Local energies of the spin-3/2 Heisenberg chain with a field along x

Each site n ∈ ℤ has a spin Sₙ of length 3/2 (ħ = 1), and

H = Σₙ [Sₙ·Sₙ₊₁ − 3 Sˣₙ].

Bound the ground-state energy per site, e, by Barta's inequality with Jastrow functions.

Bounds are rounded outwards (lower ones down, upper ones up), but a fraction's decimal after ≈ is rounded to the nearest. Gaps come from the printed bounds.

No pattern of turns by π about z, repeating every one or two sites, makes all off-diagonal elements negative. So replace each by minus its size, which gives an energy e′ ≤ e. The gaps below include e − e′. The ground state is then nonnegative, so for any ψ > 0, e′ is an average of the local energy Hψ/ψ per site over configurations, and at least its minimum. For spins of length s and z component m, put ψ = φ Π √binomial(2s, s + m). A step from m to m ± 1 then contributes s ∓ m in place of a square root. Single and double arrows are m = ±½ and ±3/2.

For φ = 1 the local energy is −2.25 on the repeated pattern ⇑, −6.25 on ↑, −5.25 on ⇑↑, −8.25 on ⇑↓, −11.25 on ⇑⇓ and −91/12 on ⇑↓↓, and a search of all patterns finds nothing lower than −11.25.

For φ = Πₙ u^((Sᶻₙ)²), lowering Sᶻₙ and raising Sᶻₙ₊₁ multiplies φ by u^(−2Sᶻₙ + 2Sᶻₙ₊₁ + 2); lowering Sᶻₙ, by u^(−2Sᶻₙ + 1) (with the values before the move).

pattern | local energy | at u = 7/6
⇑ | 2.25 − 4.5u⁻² | −1.0561
↑ | −2.75 − 3.5u² | −7.5139
⇑↑ | −2.25 − 2.25u⁻² − 0.75u² | −4.9239
⇑↓ | −2.25 − 5.25u⁻² − 0.75u² | −7.1280
⇑⇓ | −2.25 − 4.5(u⁻⁴ + u⁻²) | −7.9851
↑↓ | −5.25 − 1.5u² − 0.5u⁴ | −8.2180
↑↑↓ | −53/12 − (13/6)u² − (1/3)u⁴ | −7.9833

Each piece of the local energy depends on at most two consecutive spins, so a configuration is a path through overlapping words, and the lowest is a cycle. The table shows a few, including the lowest from a search of them all, the pattern ↑↓, so e ≥ −21301/2592 ≈ −8.2180.

For φ = Πₙ u^(2 SᶻₙSᶻₙ₊₁), lowering Sᶻₙ and raising Sᶻₙ₊₁ multiplies φ by u^(−2Sᶻₙ₋₁ + 2Sᶻₙ − 2Sᶻₙ₊₁ + 2Sᶻₙ₊₂ − 2); lowering Sᶻₙ, by u^(−2Sᶻₙ₋₁ − 2Sᶻₙ₊₁).

pattern | local energy | at u = 12/13
⇑ | 2.25 − 4.5u⁻⁶ | −5.0242
↑ | 0.25 − 5u⁻² − 1.5u² | −6.8962
⇑↑ | 0.75 − 1.5(u⁻⁶ + u²) − 2.25u⁻² − 0.75u⁶ | −6.0574
⇑↓ | −0.75 − 0.75u⁻⁶ − 2.25u² − 4.5u⁶ | −6.6633
⇑⇓ | −2.25 − 4.5(u⁶ + u¹⁰) | −7.0549
↑↓ | −0.25 − 0.5u⁻⁶ − 1.5u⁻² − 5u² | −7.0790
↑↑↓ | −53/12 − (1/3)u⁻⁴ − (7/6)u⁻² − u² | −7.0971
⇑⇑⇓⇓ | −4.5 − 2.25u⁻² | −7.1406

With words of four spins, the search finds no cycle below the pattern ⇑⇑⇓⇓, so e ≥ −457/64 ≈ −7.1406.

A matrix-product state of bond dimension 32 gives e ≤ −3.688. Each row below optimizes one factor for every product of z components of its type and of even degree. The factors printed above were simplified, so a row of the same type can do better. A gap is the distance to −3.688 as a fraction of |e| ≈ 3.688.

products | factors | e ≥ | gap | some lowest patterns | time
one site | 1 | −8.145 | 121% | ⇑⇓, ↑↓ | 0.01 s
pairs, distance ≤ 1 | 2 | −7.130 | 93% | ⇑⇓, ⇑⇑⇓⇓, ↑↑↓↓ | 0.01 s
pairs, distance ≤ 2 | 3 | −7.076 | 92% | ⇑⇓, ↑↑↓↓, ↑↑↑↓↓↓ | 0.03 s
pairs, distance ≤ 3 | 4 | −7.017 | 90% | ⇑, ⇑⇓, ↑↑↓↓ | 0.6 s
degree ≤ 4, distance ≤ 2 | 12 | −7.016 | 90% | ⇑⇓, ↑↓, ↑↑↓↓ | 0.7 s
degree ≤ 4, distance ≤ 3 | 23 | −6.972 | 89% | ⇑, ⇑⇓, ↑↓ | 9 s

So local energies and that state give −6.972 ≤ e ≤ −3.688. The lower bound comes from the optimized factors of the row “degree ≤ 4, distance ≤ 3”, by a separate certificate that is not printed. For comparison, locally translation-invariant density matrices on three spins give e ≥ −3.847 (0.04 s), a gap of 0.159, which is 21 times narrower than the 3.284 of local energies. Altogether, with those density matrices, −3.847 ≤ e ≤ −3.688.